Using the spin of an open shell in a 2-RDM bound: 7 electrons in 6 orbitals of the radical cation of isocyanic acid

CHNO⁺, the radical cation of isocyanic acid (SMILES N=C=O). It lies along z. Bond lengths in Å: N–C 1.21; C–O 1.14; N–H 1.01. We keep 7 electrons in 6 localized ROHF/6-31G orbitals of the doublet, and freeze the other 14. Filled in the mean field: 1 = σ(N–H), 2 = πy(C–O), 3 = πx(N–C). Half filled: 4 = py(N) − py(O). Empty: 5 = πy*(N–C–O), 6 = σ*(N–H).

H = Σ h_pq E_pq + ½ Σ (pq|rs)(E_pq E_rs − δ_qr E_ps), where E_pq = a_p†a_q + b_p†b_q, and a and b annihilate up and down electrons. Our bounds are for this finite model, defined by these rounded integrals, with h_pq = h_qp, (pq|rs) = (qp|rs) = (rs|pq) and all others zero. All energies are in millihartree.
h11 = −4079, h22 = −2936, h33 = −3659, h44 = −3556, h55 = −2715, h66 = −2687, h16 = −481, h24 = −340, h25 = 119, h45 = −337
(11|11) = 784, (11|22) = 242, (11|33) = 548, (11|44) = 544, (11|55) = 326, (11|66) = 670, (22|22) = 561, (22|33) = 317, (22|44) = 345, (22|55) = 520, (22|66) = 209, (33|33) = 601, (33|44) = 530, (33|55) = 395, (33|66) = 449, (44|44) = 578, (44|55) = 410, (44|66) = 445, (55|55) = 540, (55|66) = 274, (66|66) = 690
(12|12) = 3, (13|13) = 56, (14|14) = 60, (15|15) = 18, (16|16) = 154, (23|23) = 5, (24|24) = 75, (25|25) = 140, (26|26) = 1, (34|34) = 25, (35|35) = 8, (36|36) = 20, (45|45) = 96, (46|46) = 22, (56|56) = 7
(11|16) = 83, (11|24) = 95, (11|25) = −14, (11|45) = 146, (22|16) = 37, (22|24) = −78, (22|25) = 39, (22|45) = −92, (33|16) = 124, (33|24) = 86, (33|25) = −44, (33|45) = 100, (44|16) = 124, (44|24) = 75, (44|25) = −2, (44|45) = 107, (55|16) = 62, (55|24) = −19, (55|25) = −26, (55|45) = −44, (66|16) = −25, (66|24) = 74, (66|25) = −11, (66|45) = 114
(12|14) = 12, (12|15) = 5, (12|26) = 2, (12|46) = 6, (12|56) = 3, (13|36) = 29, (14|15) = 31, (14|26) = 6, (14|46) = 32, (14|56) = 18, (15|26) = 3, (15|46) = 16, (15|56) = 10, (16|24) = 27, (16|25) = −2, (16|45) = 44, (23|34) = 8, (23|35) = −1, (24|25) = −69, (24|45) = 70, (25|45) = −27, (26|46) = 4, (26|56) = 2, (34|35) = 8, (46|56) = 12

How cheaply can we narrow the window on the energy E of the lowest doublet, and how much comes from its spin alone? The variational 2-RDM (two-electron reduced density matrix) lower bound, or bootstrap, is a semidefinite program. Its unknowns are the one- and two-body moments (expectation values), and it minimizes ⟨H⟩ under conditions that the true state meets. The moments that it finds, the minimizer, need not be those of any state. They can be taken real, and averaged over spin rotations and the changes of orbitals' signs that leave H unchanged. For an open shell, averaging over rotations makes the program smaller but the bound weaker. We start with the sum rules ⟨N⟩ = 7, ⟨E_pq N⟩ = 7⟨E_pq⟩ and ⟨S²⟩ = ¾, and with ⟨O†O⟩ ≥ 0 for every O that removes two electrons (the P condition), adds two (Q) or moves one (G). Our plan from the start is to take the state with Sz = S in place of the average over rotations. In the first step we compare that with some cheap conditions, and then we set a target for the gap. At each later step we try further conditions, going on to larger ones, up to a limit, if none gains much. We shortlist them by their results, and from that list keep the cheapest that meets the target, or else the cheapest that gains at least nine tenths as much as the best.

For orbital 1, say, α1 = a1†a1, β1 = b1†b1, α1′ = 1 − α1, n1 = E11, m1 = 2 − n1, S1 is its spin, and s1 projects on single occupation. A configuration lists the number of electrons in each orbital. The upper bound comes from a trial state, here the lowest doublet eigenvector, at −16040.624. Its main configurations, with their weights rounded down, are 222100 90.5%, 212110 3.9%, 212200 1.9%, 202120 1.8%, 202210 0.59%, 022102 0.50%. Numbers are computed in floating point unless they are called proved. Proved bounds are rounded outwards. Unproved energies and gains can be off by 1 in their last digit, as we round them so that they add up. Working uses the printed numbers, an expectation value given without working uses the unrounded moments, and a 0 may be a small number rounded.

Step 1. P, Q and G give −16049.590, which leaves a gap of 8.966. We show a few of the moments, rounded, in units of 10⁻⁴. We mostly pick ones that differ a lot from the trial state's, or that a test below depends on.
moment | meaning | trial state | minimizer
m3 | holes in πx(N–C) | 6 | 174
m1n6 | holes in σ(N–H) times electrons in σ*(N–H) | 261 | 388
n5n6 | electrons in πy*(N–C–O) times electrons in σ*(N–H) | 23 | 261
S2·S3 | spin correlation of πy(C–O) and πx(N–C) | 0 | 26
S2·S4 | spin correlation of πy(C–O) and orbital 4 | −151 | −82
S3·S5 | spin correlation of πx(N–C) and πy*(N–C–O) | 0 | 32
E52² | a pair from πy(C–O) to πy*(N–C–O) | −2583 | −2993
Against the trial state, the minimizer changes the terms of H that move no electrons by +8.62. Among the others, it saves most on moving a pair from πy(C–O) to πy*(N–C–O) (−5.74), then two electrons from σ(N–H) and orbital 4 to πy*(N–C–O) and σ*(N–H) (−2.82), then a pair from orbital 4 to πy*(N–C–O) (−2.75).

In this step we search separately for inequalities that involve the total spin, and reserve up to two numbered tests for them, even if other kinds of test promise more. To find the other numbered tests, we scan thousands of simple inequalities and equations at the minimizer, and pick a few that it breaks, favouring short ones with a large estimated gain.

(1) Let T = S2 + S3, the spin of πy(C–O) and πx(N–C), and R = S − T. They must couple to spin ½, so T·S = ½(S² + T² − R²) is 0 if T² = 0, and otherwise has these ranges: T² = ¾, −¼ to ¾; T² = 2, −½ to 1. So T² − T·S ≥ 0.
⟨T·R⟩ = ⟨S1·S2 + S2·S4 + S2·S5 + S2·S6 + S1·S3 + S3·S4 + S3·S5 + S3·S6⟩ = −1 + (−82) + 58 + 26 + 17 + 14 + 32 + 11 = 75
With T·S = T² + T·R, ⟨T² − T·S⟩ = ⟨−T·R⟩ = −75, which is impossible. The trial state gives 60. Mixing in 75/135 ≈ 56% of the trial state would repair it, so alone it can close at most that much of the gap.

(2) While πx(N–C) holds one electron, the other orbitals have spin 0 or 1, to make ½ in all. Then S3·S = ½(S² + S3² − (S − S3)²) is ¾ or −¼. So S3·S ≤ ¾ s3.
⟨S3·S⟩ = ⟨¾ s3 + S1·S3 + S2·S3 + S3·S4 + S3·S5 + S3·S6⟩ = ¾(138) + 17 + 26 + 14 + 32 + 11 = 203.5
⟨¾ s3 − S3·S⟩ = ¾(138) − 203.5 = −100, which is impossible. The trial state gives 0.

(3) X = α1′ + α5 − α6 takes integer values, so X(X − 1) ≥ 0.
⟨½X(X − 1)⟩ = ⟨α6 + α1′α5 − α1′α6 − α5α6⟩ = 100 + 43 − 98 − 70 = −25, which is impossible. The trial state gives 12.3.

Erdahl's T1 condition is ⟨O†O + OO†⟩ ≥ 0 for any sum O of products of three annihilators. The three-body terms cancel. T2 is like T1, but for products of a creator followed by two annihilators. T2′ extends T2 by letting each of its two squares add its own single annihilators, on any of the same orbitals, to O. Braces limit O to some orbitals. Three sets in braces give the orbitals for each of O's three factors. We can ask that a few orbitals have a positive reduced density matrix, with only the electron numbers and spins that the other orbitals can complete. Its higher moments are new unknowns, shared with any other condition on those orbitals.
A condition's cost is its number of Lagrange multipliers: one for an equation or inequality, and r(r + 1)/2 for each spin block with r rows, which makes 2034 for P, Q and G. Its least eigenvalue is that of its matrix at the current minimizer, in the moments' units, with a row for each distinct product of operators. Its gain is the rise in the bound when we add it and solve again. A density matrix has a row for each allowed state. Higher moments are chosen to make the least eigenvalue as large as possible, even where kept conditions share them.
Instead of averaging over rotations, we can take the member |ψ⟩ of the multiplet with Sz = S. Its up and down moments are then separate unknowns, the sum rules say that N↑ − 4, N↓ − 3 and S₊ = Σ a_p†b_p annihilate it, and each block has one change in Sz instead of one spin.
To search for good orbitals for a type of condition, we estimate the gains of many choices, solve with up to three of the most promising, and list the best. Other candidates may just take the orbitals of a numbered test. In all we solve with 15 conditions, and list 9.
condition | cost | least eigenvalue | gain
(1) alone | 1 | – | 0.248
(2) for every choice of orbitals | 6 | – | 0.528
(1) for every choice of orbitals | 15 | – | 0.503
density matrix of {1,5,6} | 104 | −3.2 | 0.808
density matrix of {1,4,5,6} | 846 | −2.9 | 5.992
T1 on {1,2,4,5,6} | 875 | −77 | 5.716
T2′ on {1,4,5,6}†{1,6}{1,4,5,6} | 1806 | −84 | 4.524
T2 on {1,2,4,5,6}†{1,6}{4,5,6} | 1865 | −77 | 3.943
P, Q and G for Sz = S | 5772 | – | 6.366
Taking Sz = S gains most in this table, but we put a low cap on the others' cost. Adding all of T1 instead would gain 6.735 at a cost of 2695. As planned, we take Sz = S from now on, and the gap falls to 2.600. We set a target of 0.2.

Step 2. The unit is now 10⁻⁵.
moment | meaning | trial state | minimizer
m1n6 | holes in σ(N–H) times electrons in σ*(N–H) | 2610 | 3095
n5n6 | electrons in πy*(N–C–O) times electrons in σ*(N–H) | 233 | 1067
α2 − β2 | spin density of πy(C–O) | 5240 | 5464
α4 − β4 | spin density of orbital 4 | 91630 | 91254
E61² | a pair from σ(N–H) to σ*(N–H) | −14854 | −15710

The negative eigenvalues of the whole T1 matrix, over spin orbitals, add up to −4364 in those units, with most weight on products of the orbitals 146 (12%), 126 (9%), 245 (8%) and 246 (7%). Those of T2 add up to −23059, led by 5†16 (5%), 4†16 (5%), 6†16 (4%) and 1†16 (4%).

(4) In a doublet, the spins of σ(N–H) and σ*(N–H) are correlated equally along every axis, since 3 S1z S6z − S1·S6 has spin 2, which can't couple ½ to ½.
⟨3 S1z S6z − S1·S6⟩ = ⟨−½ α1′α6 + ½ β1′α6 + ½ α1′β6 + a1†b6†b1a6 − ½ β1′β6⟩ = −½(765) + ½(814) + ½(673) + 36 − ½(844) = −25, which is impossible.

(5) X = β1′ + α3′ − β6 takes integer values, so X(X − 1) ≥ 0.
⟨½X(X − 1)⟩ = ⟨β6 + β1′α3′ − β1′β6 − α3′β6⟩ = 845 + 12 − 844 − 41 = −28, which is impossible. The trial state gives 6.5.

Spin-resolved P, Q and G count only the part of O|ψ⟩ whose spin equals its Sz = M ≥ 0. With O′ = [S₊, O] and O″ = [S₊, O′], its squared norm is ⟨O†O⟩ − ⟨O′†O′⟩/(2M + 2) + ⟨O″†O″⟩/(2(2M + 2)(2M + 3)). The quadrupole sum rules say that all two-body operators of spin 2 have zero expectation in a doublet.
We solve with 15 conditions, and list 11.
condition | cost | least eigenvalue | gain
(5) for every choice of orbitals | 60 | – | 0.037
quadrupole sum rules | 120 | – | 0.193
density matrix of {1,4,6} | 218 | – | 0.501
density matrix of {1,3,6} | 218 | – | 0.251
T2 on {2,4,5}†{1,6}{1,6} | 252 | −273 | 0.778
T1 on {1,4}{5,6}{1,4,5,6} | 440 | −126 | 0.410
T1 on {1,4,5,6} | 620 | −243 | 0.787
spin-resolved P | 786 | −239 | 0.049
spin-resolved Q | 786 | −109 | 0.059
T2 on {1,4,6} | 1422 | −176 | 0.217
spin-resolved G | 3294 | −327 | 0.612
We keep T2 on {2,4,5}†{1,6}{1,6}, and the gap falls to 1.822.

Step 3. The unit is now 10⁻⁴.
moment | meaning | trial state | minimizer
m1n6 | holes in σ(N–H) times electrons in σ*(N–H) | 261 | 284
n5n6 | electrons in πy*(N–C–O) times electrons in σ*(N–H) | 23 | 118
α3 − β3 | spin density of πx(N–C) | 0 | 16
α4 − β4 | spin density of orbital 4 | 9163 | 9133
E41E51 | electrons from σ(N–H) to orbital 4 and from σ(N–H) to πy*(N–C–O) | −179 | −352

The negative eigenvalues of T1 add up to −314, led by 146 (14%), 245 (8%), 145 (7%) and 166 (6%). Those of T2 add up to −1647, led by 1†16 (4%), 1†14 (4%), 5†16 (4%) and 4†16 (3%).

(6) This tests the amplitude for moving two electrons from σ(N–H) to orbital 4 and πy*(N–C–O) with the T2′ operators u = a5†a1a6, v = β1′a4, w = β6a4 and x = b1†b4a6, writing (u,v) for ⟨u†v + vu†⟩.
(u,u) = ⟨α1α5′α6 + α1′α5α6′⟩ = ⟨α6 + α1′α5 − α1′α6 − α5α6⟩ = 86 + 37 − 70 − 41 = 12
(v,v) = ⟨β1′α4 + β1′α4′⟩ = ⟨β1′⟩ = 96
(w,w) = ⟨α4β6 + α4′β6⟩ = ⟨β6⟩ = 78
(x,x) = ⟨β1′β4α6 + β1β4′α6′⟩ = ⟨1 − β1′ − β4 − α6 + β1′β4 + β1′α6 + β4α6⟩ = 10000 − 96 − 566 − 86 + 39 + 75 + 39 = 9405
(u,v) = 0
(u,w) = 0
(u,x) = ⟨a5†b4†b1a1⟩ = −328
(v,w) = ⟨β1′β6⟩ = 78
(v,x) = ⟨−a6†b4†b1a4⟩ = 353
(w,x) = 0
For O = 17u − 13v + 12w + x, (O,O) = 289(12) + 169(96) + 144(78) + 9405 − 442(0) + 408(0) + 34(−328) − 312(78) − 26(353) + 24(0) = −4337, which is impossible. The trial state gives 3872. So alone it can close at most 4337/8209 ≈ 53% of the gap.

(7) This tests the amplitude for moving an electron from πy(C–O) to πy*(N–C–O) with the T1 operators u = b1a6b6, v = b1b4a5, w = b1a5b5 and x = b1b2a4.
(u,u) = ⟨β1α6β6 + β1′α6′β6′⟩ = ⟨β1′ − β1′α6 − β1′β6 + α6β6⟩ = 96 − 75 − 78 + 61 = 4
(v,v) = ⟨β1β4α5 + β1′β4′α5′⟩ = ⟨β1′ − β1′β4 − β1′α5 + β4α5⟩ = 96 − 39 − 50 + 342 = 349
(w,w) = ⟨β1α5β5 + β1′α5′β5′⟩ = ⟨β1′ − β1′α5 − β1′β5 + α5β5⟩ = 96 − 50 − 22 + 191 = 215
(x,x) = ⟨β1β2α4 + β1′β2′α4′⟩ = ⟨α4 + β1′β2′ − β1′α4 − β2′α4⟩ = 9699 + 37 − 67 − 546 = 9123
(u,v) = ⟨−a6†b6†b4a5⟩ = −24
(u,w) = ⟨a6†b6†b5a5⟩ = 14
(u,x) = ⟨−a6†b6†b2a4⟩ = 0
(v,w) = ⟨b5†b4β1′ − b5†b4α5⟩ = 7 − (−123) = 130
(v,x) = ⟨a5†b4†b2a4⟩ = −1542
(w,x) = ⟨−a5†b5†b2a4⟩ = −151
For O = 13u + 7v − 4w + x, (O,O) = 169(4) + 49(349) + 16(215) + 9123 + 182(−24) − 104(14) + 26(0) − 56(130) + 14(−1542) − 8(−151) = −3144, which is impossible. The trial state gives 1788. So alone it can close at most 3144/4932 ≈ 64% of the gap.

We solve with 18 conditions, and list 12. From a long list like this one we also drop some at random, but never the best of all.
condition | cost | least eigenvalue | gain
(7) alone | 1 | – | 0.161
(6) alone | 1 | – | 0.086
(7) with any coefficients | 10 | −15 | 0.174
(6) with any coefficients | 10 | −7.5 | 0.104
quadrupole sum rules | 120 | – | 0.166
density matrix of {1,4,6} | 218 | – | 0.309
T1 on {1,4,5,6} | 620 | −14 | 0.476
spin-resolved P | 786 | −14 | 0.014
spin-resolved Q | 786 | −18 | 0.069
T2 on {1,6}†{1,6}{2,4,5} | 1488 | −19 | 0.719
T1 on {1,6}{1,4,5}{2,4,5,6} | 1572 | −25 | 0.940
spin-resolved G | 3294 | −40 | 0.351
We keep T1 on {1,6}{1,4,5}{2,4,5,6}, and the gap falls to 0.882.

Step 4.
moment | meaning | trial state | minimizer
m3 | holes in πx(N–C) | 6 | 41
n5n6 | electrons in πy*(N–C–O) times electrons in σ*(N–H) | 23 | 65
α3 − β3 | spin density of πx(N–C) | 0 | 25
α4 − β4 | spin density of orbital 4 | 9163 | 9130
E63² | a pair from πx(N–C) to σ*(N–H) | −188 | −461
Against the trial state, the minimizer changes the terms of H that move no electrons by +1.45. Among the others, it saves most on moving a pair from πx(N–C) to σ*(N–H) (−0.55), then two electrons from σ(N–H) and orbital 4 to πy*(N–C–O) and σ*(N–H) (−0.41), then two electrons from σ(N–H) to orbital 4 and πy*(N–C–O) (−0.30).

The negative eigenvalues of T1 add up to −94, led by 245 (28%), 136 (18%), 116 (9%) and 445 (6%). Those of T2 add up to −607, led by 6†16 (6%), 1†16 (5%), 6†46 (4%) and 4†16 (4%).

(8) In a doublet, the spins of πy(C–O) and σ*(N–H) are correlated equally along every axis, since S2·S6 − 3 S2z S6z has spin 2, which can't couple ½ to ½.
⟨S2·S6 − 3 S2z S6z⟩ = ⟨½ α2′α6 − ½ β2′α6 − ½ α2′β6 − a2†b6†b2a6 + ½ β2′β6⟩ = ½(8) − ½(23) − ½(10) − 0 + ½(16) = −4.5, which is impossible.

We solve with 14 conditions, and list 10.
condition | cost | least eigenvalue | gain
T1 on {3}{1,6}{1,6} | 32 | −4.8 | 0.112
quadrupole sum rules | 120 | – | 0.143
T2 on {1,6}†{4}{1,6} | 176 | −3.4 | 0.039
density matrix of {2,4,5} | 218 | – | 0.185
T1 on {1,3,4,6} | 620 | −4.8 | 0.115
spin-resolved Q | 786 | −3.1 | 0.029
spin-resolved P | 786 | −3.2 | 0.008
T2 on {1,4,6} | 1422 | −3.7 | 0.049
T2 on {1,6}†{1,6}{2,4,5} | 1488 | −6.3 | 0.299
spin-resolved G | 3294 | −6.7 | 0.168
We keep T2 on {1,6}†{1,6}{2,4,5}, and the gap falls to 0.583.

Step 5.
moment | meaning | trial state | minimizer
m3 | holes in πx(N–C) | 6 | 24
m3n6 | holes in πx(N–C) times electrons in σ*(N–H) | 4 | 27
α3 − β3 | spin density of πx(N–C) | 0 | 11
α4 − β4 | spin density of orbital 4 | 9163 | 9145
E61E54 | electrons from σ(N–H) to σ*(N–H) and from orbital 4 to πy*(N–C–O) | −339 | −375

The negative eigenvalues of T1 add up to −69, led by 245 (33%), 136 (16%), 255 (6%) and 445 (5%). Those of T2 add up to −365, led by 6†25 (5%), 5†16 (5%), 5†45 (4%) and 6†16 (4%).

(9) This tests a diagonal element of T1 on σ(N–H), πx(N–C) and σ*(N–H), with u = b1b3b6.
(u,u) = ⟨β1β3β6 + β1′β3′β6′⟩ = ⟨β6 + β1′β3′ − β1′β6 − β3′β6⟩ = 77 + 2 − 76 − 8 = −5, which is impossible. The trial state gives 0.7.

We solve with 26 conditions, and list 12.
condition | cost | least eigenvalue | gain
T1 on {1,3,6} | 92 | −4.9 | 0.050
T2 on {1,3} | 116 | −0.92 | 0.000
quadrupole sum rules | 120 | – | 0.058
density matrix of {2,4,5} | 218 | – | 0.130
T1 on {1,2}{1,4}{5,6} | 462 | −5.1 | 0.055
spin-resolved P | 786 | −0.09 | 0.003
spin-resolved Q | 786 | −1.2 | 0.017
T2 on {1,2,6}†{2,5}{2,4,5} | 1212 | −3.8 | 0.034
T1 on {1,3,4,5,6} | 2660 | −4.9 | 0.133
spin-resolved G | 3294 | −4.0 | 0.054
all of T1 | 8610 | −8.2 | 0.309
T2′ on {1,4,5,6} | 9912 | −5.0 | 0.144
We keep all of T1, and the gap falls to 0.274.

Step 6. The unit is now 10⁻⁵.
moment | meaning | trial state | minimizer
m3 | holes in πx(N–C) | 59 | 188
m3n6 | holes in πx(N–C) times electrons in σ*(N–H) | 36 | 178
α3 − β3 | spin density of πx(N–C) | 0 | 95
α4 − β4 | spin density of orbital 4 | 91630 | 91503
E61E54 | electrons from σ(N–H) to σ*(N–H) and from orbital 4 to πy*(N–C–O) | −3389 | −3634

The negative eigenvalues of T2 add up to −1432, led by 4†25 (5%), 6†16 (5%), 1†16 (4%) and 5†25 (4%).

(10) O = 3 a3†b4† − 2 b2†a3† leads to M = ½, and has O′ = −2 a2†a3† + 3 a3†a4† and O″ = 0.
⟨O†O⟩ = ⟨9 α3′ + 4 β2′α3′ − 9 α3′β4 − 12 b4†b2α3′⟩ = 9(46) + 4(12) − 9(36) − 12(9) = 30
⟨O′†O′⟩ = ⟨9 α3′ + 4 α2′α3′ − 9 α3′α4 − 12 a4†a2α3′⟩ = 9(46) + 4(1) − 9(28) − 12(−1) = 178
So the part with that spin has a squared norm proportional to 3⟨O†O⟩ − ⟨O′†O′⟩ = 3(30) − 178 = −88, which is impossible. The trial state gives 233.

The Brillouin conditions are ⟨[H, E_pq]⟩ = 0, which holds in any eigenstate.
We solve with 9 conditions, and list 8.
condition | cost | least eigenvalue | gain
Brillouin conditions | 15 | – | 0.000
quadrupole sum rules | 120 | – | 0.028
density matrix of {2,4,5} | 218 | – | 0.040
spin-resolved P | 786 | −1.8 | 0.003
spin-resolved Q | 786 | −10 | 0.015
spin-resolved G | 3294 | −15 | 0.022
T2′ on {1,4,5,6} | 9912 | −22 | 0.072
T2 on {1,2,4,5,6}†{2,4,5}{1,2,4,5,6} | 24720 | −35 | 0.154
We keep T2 on {1,2,4,5,6}†{2,4,5}{1,2,4,5,6}, and the gap falls to 0.120.

That meets the target. All three spin-resolved conditions and the quadrupole sum rules, in place of our additions, would leave 1.733. Leaving out each addition in turn would lose 0.000, 0.000, 0.000, 0.103 and 0.154. So T1 on {1,6}{1,4,5}{2,4,5,6}, the costliest that the target can spare, could now be dropped, which would save 1572 and leave a gap of 0.120. For comparison, P, Q and G for Sz = S would leave 0.343 with all of T1 at a cost of 8610, or 0.010 with all of T2′ at a cost of 109632.

For the conditions that we kept, the Lagrange multipliers write H as a constant plus terms with nonnegative expectation values (a sum-of-squares certificate, too long to print). Rounding them and the trial state, checking in exact arithmetic and rounding the result outwards proves −16040.744 ≤ E ≤ −16040.623.
Evaluating the certificate in the trial state shows where the remaining gap is, rounded so as to add up: 0.007 in P, 0.021 in Q, 0.027 in G, 0.033 in all of T1 and 0.032 in T2 on {1,2,4,5,6}†{2,4,5}{1,2,4,5,6}. The other conditions have under 0.001 each.